Free energy of a mixed-spin Heisenberg cluster on a Möbius ladder of 3 rungs

Quantum spins a, c, e of size 1 and b, d, f of size 1/2 have H = ΣJ S·S′ = a·b + c·d + e·f + 2 (a·d + a·f + b·c + b·e + c·f + d·e). With ħ and Boltzmann's constant 1, bound F = −T ln Z at T = 2.

Bounds are rounded outwards (lower ones down, upper ones up), and the gaps between them come from the printed numbers.

There are 3³ × 2³ = 216 states. With X = S(S + 1) = 2 and 3/4, the means mₙ of Hⁿ over them are m₁ = 0, m₂ = ΣJ²XX′/3 = (3×(3/4)×2 + 6×4×(3/4)×2)/3 = 27/2 and, with no triangles, m₃ = −ΣJ³XX′/6 = −(3×(3/4)×2 + 6×8×(3/4)×2)/6 = −51/4. Exact integer traces give the next ones as 4509/8, −25215/16, 1172757/32, −35166733/192.

Adding angular momenta, a·b ≥ −1, 2 d·(a + e) ≥ −3, 2 f·(a + c) ≥ −3, 2 b·(c + e) ≥ −3, c·d ≥ −1 and e·f ≥ −1, so H ≥ −12. Parallel spins give the ceiling 15/2.

Z/216 is the mean over the spectrum of φ(x) = exp(−(1/2)x), whose derivatives alternate in sign. A Gauss, Radau or Lobatto rule replaces the spectrum by a few weighted nodes with the same first K moments. It fixes none, one or both of those two ends as nodes, and the others are the roots of an orthogonal polynomial. By Hermite's remainder it overestimates Z if it has a node at −12, and otherwise underestimates it.
K = 2: Radau gives (3/35) φ(−12) + (32/35) φ(9/8) ≈ 34.58 + 0.52, so F ≥ −17.867.
   Radau gives (25/31) φ(−9/5) + (6/31) φ(15/2) ≈ 1.98355 + 0.00455, so F ≤ −12.124.
K = 3: Lobatto gives (23/580) φ(−12) + 0.8277 φ(−32/51) + (110/829) φ(15/2) ≈ 16.00 + 1.13 + 0.003, so F ≥ −16.433.
   Gauss, from the roots of 18x² + 17x − 243, gives 0.43626 φ(−4.1767) + 0.5637 φ(3.232) ≈ 3.521 + 0.112, so F ≤ −13.330.
K = 4: Radau, from the roots of 1430x² − 2589x − 14873, gives 0.019954 φ(−12) + 0.58671 φ(−2.4444) + 0.39334 φ(4.2549) ≈ 8.05 + 1.99 + 0.05, so F ≥ −15.374.
   Radau, from the roots of 598x² + 3027x − 3641, gives 0.21927 φ(−6.0657) + 0.6966 φ(1.004) + 0.08410 φ(15/2) ≈ 4.551 + 0.422 + 0.002, so F ≤ −13.959.
K = 5: Lobatto, from the roots of 92294x² + 226191x − 713153, gives 0.011019 φ(−12) + 0.3376 φ(−4.263) + 0.5827 φ(1.812) + 0.06869 φ(15/2) ≈ 4.445 + 2.845 + 0.235 + 0.002, so F ≥ −14.788.
   Gauss, from the roots of x³ + 2.3597x² − 39.521x − 19.105, gives 0.12303 φ(−7.3702) + 0.6551 φ(−0.4727) + 0.2219 φ(5.483) ≈ 4.903 + 0.830 + 0.014, so F ≤ −14.247.
K = 6: Radau, from the roots of x³ − 1.4090x² − 32.698x + 20.091, gives 0.0076923 φ(−12) + 0.22416 φ(−5.3728) + 0.61887 φ(0.6054) + 0.14928 φ(6.176) ≈ 3.103 + 3.290 + 0.457 + 0.007, so F ≥ −14.602.
   Radau, from the roots of x³ + 8.5100x² − 8.3891x − 56.553, gives 0.05881 φ(−8.729) + 0.44552 φ(−2.4383) + 0.4373 φ(2.657) + 0.05836 φ(15/2) ≈ 4.623 + 1.508 + 0.116 + 0.001, so F ≤ −14.415.

Twenty traces took 0.02 s. Gaps are relative to −T ln 216 − F, which is 3.72 at the last row's midpoint, and K = 11 is skipped.
K | F ≥ | F ≤ | gap
6 | −14.602 | −14.415 | 5.0%
7 | −14.504 | −14.453 | 1.4%
8 | −14.480 | −14.466 | 0.38%
9 | −14.4714 | −14.4690 | 0.065%
10 | −14.47026 | −14.46974 | 0.014%
12 | −14.469831 | −14.469820 | 0.00030%
13 | −14.46982216 | −14.46982132 | 2.3×10⁻⁵%
For the lower bound at K = 6, the bond-by-bond floor −15 gives −14.809, and the floor −10.18 from a certified diagonalization gives −14.504.

The susceptibility has χT = tr M²e^(−H/T)/Z, with M = ΣSᶻ. The same rules bound that trace, on the spectrum weighted by M², and it is divided by the opposite bound on Z. The mean of M² over all states is ΣX/3 = 11/4, that of M²H is (2/9)ΣJXX′ = 5, and higher powers of H give 1135/24, 2691/16, 563747/288, 4075255/576. With K = 12:
T | F ≥ | F ≤ | χT ≥ | χT ≤
8 | −43.881 | −43.880 | 2.202 | 2.203
4 | −23.320 | −23.319 | 1.800 | 1.801
2 | −14.470 | −14.469 | 1.353 | 1.354
1 | −11.693 | −11.689 | 1.200 | 1.209
1/2 | −10.99 | −10.86 | 0.99 | 1.52